Three-index conditions on a few orbitals: triplet CuP at 2.5 Å, (12e, 8o)

The bond is stretched from 2.12 to 2.5 Å. H is the Coulomb Hamiltonian of 12 electrons in the 8 natural orbitals of a ³A₂ CASSCF/def2-SVP solution, with 16 inner orbitals (9 a₁, 1 a₂, 3 b₁, 3 b₂) kept full. This finite model is defined by its integrals in double precision, and its lower bounds say nothing about the continuum.

Orbitals (C2v labels; main atomic weights):
1 (a₁): Cu 3dσ
2 (b₁), 3 (b₂): Cu 3dπ
4 (a₁): P 3sσ
5 (a₁): σ; P 3p 74%, Cu 4s 25%
6 (b₁), 7 (b₂): P 3pπ
8 (a₁): σ*; Cu 4s 68%, P 3p 25%

The determinant Φ with occupations |22222110⟩ and unpaired spins up lies at −1979.2939 hartree. E is H's lowest triplet eigenvalue, in millihartree (mEh) from there, and −E will be called the correlation energy. On which orbitals must T1 and T2′ be imposed to mend the DQG lower bound?

Energy bounds are rounded outwards (lower ones down, upper ones up). The gaps and percentages that follow come from the printed numbers.

⟨H⟩ is linear in the one- and two-electron density matrices (the moments), so its minimum under conditions that every state obeys is a lower bound, here certified in interval arithmetic. The minimizing moments are called the optimum. With annihilators a, occupations n = a†a and their total N, ⟨B†B⟩ ≥ 0 for any linear combination B of monomials aa (D), a†a† (Q) or a†a (G). For aaa (T1) or a†aa (T2), the three-electron terms cancel in ⟨B†B + BB†⟩ ≥ 0. T2′ is ⟨B†B + CC†⟩ ≥ 0, where C is of type a†aa and B adds single annihilators to it. With S_z = S = 1, the sum rules are ⟨X(N↑ − 7)⟩ = ⟨X(N↓ − 5)⟩ = ⟨XS₊⟩ = 0 for X = 1 or a†a.

Full CI (96 ³A₂ functions) gives a state Ψ with the leading weights |22222110⟩ 0.947, |22220112⟩ 0.030, |22221111⟩ 0.020, |22212111⟩ 0.0013, |22202112⟩ 0.00062, |21221211⟩ 0.00047 and occupations 2.000, 1.999, 1.999, 1.997, 1.919, 1.001, 1.001, 0.084. Ψ proves E ≤ −20.1865 and is numerically exact, so a lower bound's gap to that is its own slack. DQG gives E ≥ −20.3270 in 0.7 s, a gap of 0.1405 mEh, or 0.70% of the correlation energy.

Restricted to k orbitals, T1 and T2′ are matrices with one row for each operator, or C(2k,3) + 2k C(2k,2) + 2k rows. The DQG optimum, with (uncertified) occupations 2.000, 1.999, 1.999, 1.997, 1.919, 1.001, 1.001, 0.085, violates them by over 10⁻⁵ on 0 of the 28 pairs, 11 of the 56 triples and 36 of the 70 quadruples of orbitals. An eigenvalue is the least value of a condition's mean square over B with coefficients of norm 1. Each line below adds the conditions on one of the most violated sets to DQG, or on all sets of a size at once, as separate matrices.
orbitals | rows | lowest eigenvalue | E ≥ | DQG gap closed
{2,4,5} | 116 | −0.00017 | −20.3255 | 1.1%
{3,4,5} | 116 | −0.00017 | −20.3255 | 1.1%
{2,4,8} | 116 | −0.00017 | −20.3261 | 0.6%
{2,4,5,8} | 288 | −0.00067 | −20.3112 | 11%
{3,4,5,8} | 288 | −0.00067 | −20.3112 | 11%
{4,5,6,8} | 288 | −0.00056 | −20.3183 | 6.2%
{4,5,7,8} | 288 | −0.00056 | −20.3183 | 6.2%
all pairs | 896 | – | −20.3268 | 0.1%
all triples | 6496 | – | −20.3155 | 8.2%

Now grow the best of those quadruples, 3 [Cu 3dπ], 4 [P 3sσ], 5 [σ] and 8 [σ*], by adding each time the orbital that exposes the lowest eigenvalue. The DQG optimum violates T1 on the set. Take B₁ = a₄↓a₄↑a₃↓, B₂ = a₅↑a₄↓a₃↓, B₃ = a₅↓a₅↑a₃↓ and B₄ = a₈↓a₈↑a₃↓ (braces are anticommutators).
rounded mean of | Ψ | DQG
{B₁†, B₁} = n₃↓n₄↑n₄↓ + (1−n₃↓)(1−n₄↑)(1−n₄↓) = 1 − n₃↓ − n₄↑ − n₄↓ + n₃↓n₄↑ + n₃↓n₄↓ + n₄↑n₄↓ | 0.99721 | 0.99729
{B₂†, B₂} = n₃↓n₄↓n₅↑ + (1−n₃↓)(1−n₄↓)(1−n₅↑) | 0.96247 | 0.96254
{B₃†, B₃} = n₃↓n₅↑n₅↓ + (1−n₃↓)(1−n₅↑)(1−n₅↓) | 0.94904 | 0.94848
{B₄†, B₄} = n₃↓n₈↑n₈↓ + (1−n₃↓)(1−n₈↑)(1−n₈↓) | 0.03111 | 0.03046
{B₁†, B₂} = −[n₃↓n₄↓ − (1−n₃↓)(1−n₄↓)]a†₄↑a₅↑ = (1 − n₃↓ − n₄↓)a†₄↑a₅↑ | 0.00053 | 0.00026
{B₁†, B₃} = [n₃↓ + (1−n₃↓)]a†₄↑a†₄↓a₅↓a₅↑ = a†₄↑a†₄↓a₅↓a₅↑ | 0.00428 | 0.00466
{B₁†, B₄} = [n₃↓ + (1−n₃↓)]a†₄↑a†₄↓a₈↓a₈↑ = a†₄↑a†₄↓a₈↓a₈↑ | −0.02414 | −0.02636
{B₂†, B₃} = −[n₃↓n₅↑ − (1−n₃↓)(1−n₅↑)]a†₄↓a₅↓ = (1 − n₃↓ − n₅↑)a†₄↓a₅↓ | −0.00349 | −0.00360
{B₂†, B₄} = [n₃↓ + (1−n₃↓)]a†₄↓a†₅↑a₈↓a₈↑ = a†₄↓a†₅↑a₈↓a₈↑ | 0.01437 | 0.01497
{B₃†, B₄} = [n₃↓ + (1−n₃↓)]a†₅↑a†₅↓a₈↓a₈↑ = a†₅↑a†₅↓a₈↓a₈↑ | −0.16846 | −0.16799
For B = B₁ − B₂ + 9B₃ + 51B₄, the last column gives ⟨B†B + BB†⟩ = 0.99729 + 0.96254 + 81×0.94848 + 2601×0.03046 − 2×0.00026 + 18×0.00466 − 102×0.02636 + 18×0.00360 − 102×0.01497 − 918×0.16799 = −0.26915, against 1.31353 in Ψ.
The DQG optimum violates T2′ on the set. Take B₁ = a†₈↑a₄↓a₃↓, B₂ = a†₈↑a₅↓a₃↓ and B₃ = a†₅↑a₈↓a₃↓.
rounded mean of | Ψ | DQG
{B₁†, B₁} = n₃↓n₄↓(1−n₈↑) + (1−n₃↓)(1−n₄↓)n₈↑ = n₈↑ + n₃↓n₄↓ − n₃↓n₈↑ − n₄↓n₈↑ | 0.95208 | 0.95234
{B₂†, B₂} = n₃↓n₅↓(1−n₈↑) + (1−n₃↓)(1−n₅↓)n₈↑ | 0.94732 | 0.94691
{B₃†, B₃} = n₃↓(1−n₅↑)n₈↓ + (1−n₃↓)n₅↑(1−n₈↓) | 0.03024 | 0.02979
{B₁†, B₂} = [n₃↓(1−n₈↑) − (1−n₃↓)n₈↑]a†₄↓a₅↓ = (n₃↓ − n₈↑)a†₄↓a₅↓ | 0.00125 | 0.00138
{B₁†, B₃} = [n₃↓ + (1−n₃↓)]a†₄↓a†₅↑a₈↓a₈↑ = a†₄↓a†₅↑a₈↓a₈↑ | 0.01437 | 0.01497
{B₂†, B₃} = −[n₃↓ + (1−n₃↓)]a†₅↑a†₅↓a₈↓a₈↑ = −a†₅↑a†₅↓a₈↓a₈↑ | 0.16846 | 0.16799
For B = B₁ + 7B₂ − 40B₃, the last column gives ⟨B†B + BB†⟩ = 0.95234 + 49×0.94691 + 1600×0.02979 + 14×0.00138 − 80×0.01497 − 560×0.16799 = −0.23775, against 0.28506 in Ψ. With 288 rows on {3,4,5,8} (1.3 s), E ≥ −20.3112: 11% of the DQG gap is closed.

Adding orbital 1, 2, 6 or 7 would expose an eigenvalue of −0.00019, −0.0011, −0.00084 or −0.00031, so 2 [Cu 3dπ] is next. The previous optimum violates T1 on the enlarged set. Take B₁ = a₄↓a₄↑a₂↓, B₂ = a₅↓a₅↑a₂↓ and B₃ = a₈↓a₈↑a₂↓.
rounded mean of | Ψ | optimum
{B₁†, B₁} = n₂↓n₄↑n₄↓ + (1−n₂↓)(1−n₄↑)(1−n₄↓) = 1 − n₂↓ − n₄↑ − n₄↓ + n₂↓n₄↑ + n₂↓n₄↓ + n₄↑n₄↓ | 0.99721 | 0.99742
{B₂†, B₂} = n₂↓n₅↑n₅↓ + (1−n₂↓)(1−n₅↑)(1−n₅↓) | 0.94904 | 0.94844
{B₃†, B₃} = n₂↓n₈↑n₈↓ + (1−n₂↓)(1−n₈↑)(1−n₈↓) | 0.03111 | 0.03028
{B₁†, B₂} = [n₂↓ + (1−n₂↓)]a†₄↑a†₄↓a₅↓a₅↑ = a†₄↑a†₄↓a₅↓a₅↑ | 0.00428 | 0.00458
{B₁†, B₃} = [n₂↓ + (1−n₂↓)]a†₄↑a†₄↓a₈↓a₈↑ = a†₄↑a†₄↓a₈↓a₈↑ | −0.02414 | −0.02589
{B₂†, B₃} = [n₂↓ + (1−n₂↓)]a†₅↑a†₅↓a₈↓a₈↑ = a†₅↑a†₅↓a₈↓a₈↑ | −0.16846 | −0.16815
For B = B₁ + 6B₂ + 33B₃, the last column gives ⟨B†B + BB†⟩ = 0.99742 + 36×0.94844 + 1089×0.03028 + 12×0.00458 − 66×0.02589 − 396×0.16815 = −0.12500, against 0.78940 in Ψ.
The previous optimum violates T2′ on the enlarged set. Take B₁ = a†₂↓a₈↓a₈↑, B₂ = a†₂↓a₄↓a₄↑ and B₃ = a†₂↓a₅↑a₄↓.
rounded mean of | Ψ | optimum
{B₁†, B₁} = (1−n₂↓)n₈↑n₈↓ + n₂↓(1−n₈↑)(1−n₈↓) = n₂↓ − n₂↓n₈↑ − n₂↓n₈↓ + n₈↑n₈↓ | 0.94698 | 0.94746
{B₂†, B₂} = (1−n₂↓)n₄↑n₄↓ + n₂↓(1−n₄↑)(1−n₄↓) | 0.00117 | 0.00092
{B₃†, B₃} = (1−n₂↓)n₄↓n₅↑ + n₂↓(1−n₄↓)(1−n₅↑) | 0.00054 | 0.00015
{B₁†, B₂} = [(1−n₂↓) + n₂↓]a†₈↑a†₈↓a₄↓a₄↑ = a†₈↑a†₈↓a₄↓a₄↑ | −0.02414 | −0.02589
{B₁†, B₃} = [(1−n₂↓) + n₂↓]a†₈↑a†₈↓a₅↑a₄↓ = a†₈↑a†₈↓a₅↑a₄↓ | 0.01437 | 0.01470
{B₂†, B₃} = −[(1−n₂↓)n₄↓ − n₂↓(1−n₄↓)]a†₄↑a₅↑ = (n₂↓ − n₄↓)a†₄↑a₅↑ | −0.00034 | −0.00001
For B = B₁ + 15B₂ − 21B₃, the last column gives ⟨B†B + BB†⟩ = 0.94746 + 225×0.00092 + 441×0.00015 − 30×0.02589 − 42×0.01470 + 630×0.00001 = −0.16719, against 0.33483 in Ψ. With 580 rows on {2,3,4,5,8} (1.2 s), E ≥ −20.2517: 54% of the DQG gap is closed.

Adding orbital 1, 6 or 7 would expose an eigenvalue of −0.00041, −0.00017 or −0.00017, so 1 [Cu 3dσ] is next. The previous optimum violates T2′ on the enlarged set. Take B₁ = a†₈↑a₄↓a₁↓, B₂ = a†₈↑a₈↓a₁↓ and B₃ = a†₄↑a₈↓a₁↓.
rounded mean of | Ψ | optimum
{B₁†, B₁} = n₁↓n₄↓(1−n₈↑) + (1−n₁↓)(1−n₄↓)n₈↑ = n₈↑ + n₁↓n₄↓ − n₁↓n₈↑ − n₄↓n₈↑ | 0.95231 | 0.95252
{B₂†, B₂} = n₁↓(1−n₈↑)n₈↓ + (1−n₁↓)n₈↑(1−n₈↓) | 0.00569 | 0.00569
{B₃†, B₃} = n₁↓(1−n₄↑)n₈↓ + (1−n₁↓)n₄↑(1−n₈↓) | 0.00072 | 0.00062
{B₁†, B₂} = [n₁↓(1−n₈↑) − (1−n₁↓)n₈↑]a†₄↓a₈↓ = (n₁↓ − n₈↑)a†₄↓a₈↓ | −0.01766 | −0.01787
{B₁†, B₃} = −[n₁↓ + (1−n₁↓)]a†₄↑a†₄↓a₈↓a₈↑ = −a†₄↑a†₄↓a₈↓a₈↑ | 0.02414 | 0.02456
{B₂†, B₃} = −[n₁↓n₈↓ − (1−n₁↓)(1−n₈↓)]a†₄↑a₈↑ = (1 − n₁↓ − n₈↓)a†₄↑a₈↑ | 0.00024 | 0.00029
For B = B₁ + 4B₂ − 29B₃, the last column gives ⟨B†B + BB†⟩ = 0.95252 + 16×0.00569 + 841×0.00062 − 8×0.01787 − 58×0.02456 − 232×0.00029 = −0.06974, against 0.05179 in Ψ. With 1,024 rows on {1,2,3,4,5,8} (3.1 s), E ≥ −20.2158: 79% of the DQG gap is closed.

Adding orbital 6 or 7 would expose an eigenvalue of −0.00004 or −0.00004, so 6 [P 3pπ] is next. The previous optimum violates T2′ on the enlarged set. For B = a†₂↑a₆↓a₂↓, {B†, B} = (1−n₂↑)n₂↓n₆↓ + n₂↑(1−n₂↓)(1−n₆↓) = n₂↑ − n₂↑n₂↓ − n₂↑n₆↓ + n₂↓n₆↓ has the mean 0.000004 in Ψ, but −0.000006 in that optimum. With 1,652 rows on {1,2,3,4,5,6,8} (6.9 s), E ≥ −20.2102: 83% of the DQG gap is closed.

Orbital 7 [P 3pπ] comes last. With 2,496 rows on {1,2,3,4,5,6,7,8} (11 s), E ≥ −20.1872: 99.5% of the DQG gap is closed, and 0.0007 mEh (0.0035% of the correlation energy) is left.

Leaving one orbital out loses part of the full gain, from DQG to T1 and T2′ on all orbitals:
orbital | occupation in Ψ | E ≥ | share of the full gain lost
1 [Cu 3dσ] | 2.000 | −20.1967 | 6.8%
2 [Cu 3dπ] | 1.999 | −20.2085 | 15%
3 [Cu 3dπ] | 1.999 | −20.2085 | 15%
4 [P 3sσ] | 1.997 | −20.2869 | 71%
5 [σ] | 1.919 | −20.2711 | 60%
6 [P 3pπ] | 1.001 | −20.2102 | 16%
7 [P 3pπ] | 1.001 | −20.2102 | 16%
8 [σ*] | 0.084 | −20.2693 | 59%

So 5 of the 8 orbitals, with 23% of the rows, bring 54% of what all 8 gain.